A donor in a prolate valley and a magnetic field

The masses along x, y and z are 1, 1 and 10. In effective atomic units H = ½(p_x + A_x)² + ½(p_y + A_y)² + 0.05p_z² − 1/r, with A = 1.5(−y, x, 0) for a field B = 3. Enclose E, the lowest level with L_z = m = 0 and odd parity under z → −z, in the 3D continuum.

Bounds are rounded outwards (lower ones down, upper ones up), and each ε up to which W ≥ 0 is proved is rounded down. Gaps and percentages come from the printed numbers.

Without the attraction the spectrum starts at E₀ = 1.5, the lowest Landau level.

Lowering every inverse mass to 0.1 and dropping the harmonic term leaves a Coulomb level with n = 2, so E ≥ −1/(2·0.1·2²) ≥ −1.2500. The kinetic energy contains 0.05(p_x² + p_y² + p_z²) and 0.45(p_x² + p_y²). Each can take part of the charge, as a Coulomb problem in 3 and 2 dimensions with n ≥ 2 and 1/2. Shares in the ratio 0.4 : 0.225 give E ≥ −1/1.25 ≥ −0.8000. From above, the trial function r e^(−λr) with nℓ = 2p has ⟨H⟩ = 0.23λ² − 0.5λ + 3.375/λ², and λ = 2.3 gives E ≤ 0.7047.

To prove E ≥ ε, show that H − ε has no negative eigenvalue. For a share t of the kinetic energy, write H − ε = [t(p² + λ²)/2 − 1/r] + W. The bracket is diagonal in the Sturmians, which are Coulomb functions with the common exponent λ and ⟨1/r⟩ = 1. Its entries are tλn − 1, with n = radial nodes + ℓ + 1, so only the first few are negative. W is a sum of squares ‖Xψ‖². Projecting each Xψ on a few Sturmians can only lower it, and leaves a finite matrix (Bazley–Fox).

Take t = 0.1, λ = 4.2 and ε = 0.4679, so that W = 0.45|p_x − ip_y − 1.5i(x − iy)|² + 0.1125(x² + y²) + 0.0001 in this sector, where |X|² means X†X. Drop the last term, which is positive. Let c₁ to c₈ be ψ's coefficients on (nℓ) = 2p, 3p, 4p, 4f, 5p, 5f, 6p, 6f. The bracket is nonnegative on all others, and on these it gives
  −0.16c₁² + 0.26c₂² + 0.68c₃² + 0.68c₄² + 1.1c₅² + 1.1c₆² + 1.52c₇² + 1.52c₈².
Projected on n ≤ 4, the term in |p_x − ip_y − 1.5i(x − iy)|² adds
  0.8791(c₁ + 0.8399c₂ − 0.3139c₃ + 1.419c₄ − 0.4591c₅ + 0.6845c₆ + 0.06180c₇ − 0.09910c₈)²
  + 0.3635(c₂ + 1.335c₃ − 0.8808c₄ − 1.642c₅ + 2.568c₆ + 0.1894c₇ − 0.3038c₈)².
The term in x² + y² adds
  0.009111(c₁ − (3/2)c₂ + (3√10/10)c₃ − (2√10/5)c₄ − (√5/10)c₅ + (√5/5)c₆)²
  + 0.01594(c₂ − (3√10/5)c₃ + (8√10/35)c₄ + (3√5/5)c₅ − (22√5/35)c₆ − (2√35/35)c₇ + (6√10/35)c₈)².
The sum has the diagonal 0.728, 1.28, 1.48, 2.76, 2.29, 3.94, 1.54, 1.57. Eliminating c₈ down to c₁ gives the pivots 1.57, 1.54, 3.83, 1.43, 2.75, 0.876, 0.526, 0.023. With no negative pivots, E ≥ 0.4679.

Now every square is projected on n ≤ N + 1 and ℓ ≤ max ℓ + 1. The upper bound is Rayleigh–Ritz's on n ≤ N, with its own λ, and both are checked in interval arithmetic.
N | max ℓ | functions | λ | t | lower | upper | gap/binding | seconds, given λ
2 | 1 | 1 | 4.5 | 0.088 | 0.473 | 0.71 | 0.25 | 0.08
3 | 2 | 2 | 4 | 0.099 | 0.494 | 0.65 | 0.16 | 0.09
4 | 3 | 4 | 5.5 | 0.058 | 0.5301 | 0.570 | 0.042 | 0.1
6 | 5 | 9 | 5.5 | 0.057 | 0.5371 | 0.5450 | 0.0082 | 0.1
8 | 7 | 16 | 8 | 0.028 | 0.53859 | 0.53961 | 0.0011 | 0.1
11 | 10 | 30 | 8 | 0.028 | 0.538832 | 0.53899 | 1.6e-4 | 0.1
15 | 14 | 56 | 10 | 0.018 | 0.5388687 | 0.5388747 | 6.2e-6 | 0.1
21 | 18 | 108 | 12 | 0.013 | 0.53887074 | 0.53887099 | 2.6e-7 | 0.1
The binding energy obeys 0.96112901 ≤ E₀ − E ≤ 0.96112926, and relative gaps use its lower end. The earlier lower bounds fall short of the best upper one by 186% (heaviest mass), 139% (split charge) and 7.4% (the worked projection).

At N = 11 and ε = 0.538832, W = 0.486|p_x − ip_y − 1.5i(x − iy)|² + 0.0315(x² + y²) + 0.036p_z² + 0.023168. Without the term in |p_x − ip_y − 1.5i(x − iy)|², the bound is −0.5; without x² + y², the bound is 0.521; without p_z², the bound is 0.12.

Keeping only the lowest angular momenta, at N = 11 and the same λ, with t searched afresh:
max ℓ | its weight in ψ at N = 21 (uncertified) | lower | upper
1 | 0.9207 | 0.448 | 0.629
3 | 0.0721 | 0.5306 | 0.560
5 | 0.0065 | 0.5378 | 0.5427
7 | 6.3e-4 | 0.53871 | 0.53948

At N = 11 and λ = 8, a small t leaves more Sturmians with tλn < 1, and a large t makes W ≥ 0 fail sooner:
t | 1/(tλ) | W ≥ 0 is proved up to ε = | lower
0.003 | 41.7 | 1.3995 | none found
0.007 | 17.9 | 1.2655 | none found
0.02 | 6.25 | 0.8300 | 0.538829
0.028 | 4.46 | 0.5620 | 0.538832
0.056 | 2.23 | −0.3760 | −0.377

The best Ritz function's moments (uncertified), with the first trial's in brackets, are ⟨1/r⟩ ≈ 1.34 (1.15), ⟨x² + y²⟩ ≈ 0.536 (0.567), ⟨z²⟩ ≈ 0.379 (0.851), ⟨p_x² + p_y²⟩ ≈ 1.90 (2.12) and ⟨p_z²⟩ ≈ 6.42 (3.17).

Other levels, bounded the same way:
sector | level | lower | upper | level − E ≥ | ≤
m = 0, even in z | 1 | −0.32780 | −0.32768 | −0.86668 | −0.86655
m = −1, even in z | 1 | 0.55514 | 0.55516 | 0.01626 | 0.01629
m = −1, odd in z | 1 | 0.85146 | 0.85148 | 0.31258 | 0.31261

The sector's lowest level of H + gp_z² is concave in g, and its slope is the mean ⟨p_z²⟩. So the chords between lower bounds at ±g and E ≤ 0.53887099 enclose that mean.
g | lower at g | lower at −g | mean ≥ | ≤
0.01 | 0.59715581 | 0.46696875 | 5.8 | 7.2
0.002 | 0.55145093 | 0.52575592 | 6.28 | 6.56
0.0002 | 0.54015213 | 0.53758401 | 6.405 | 6.435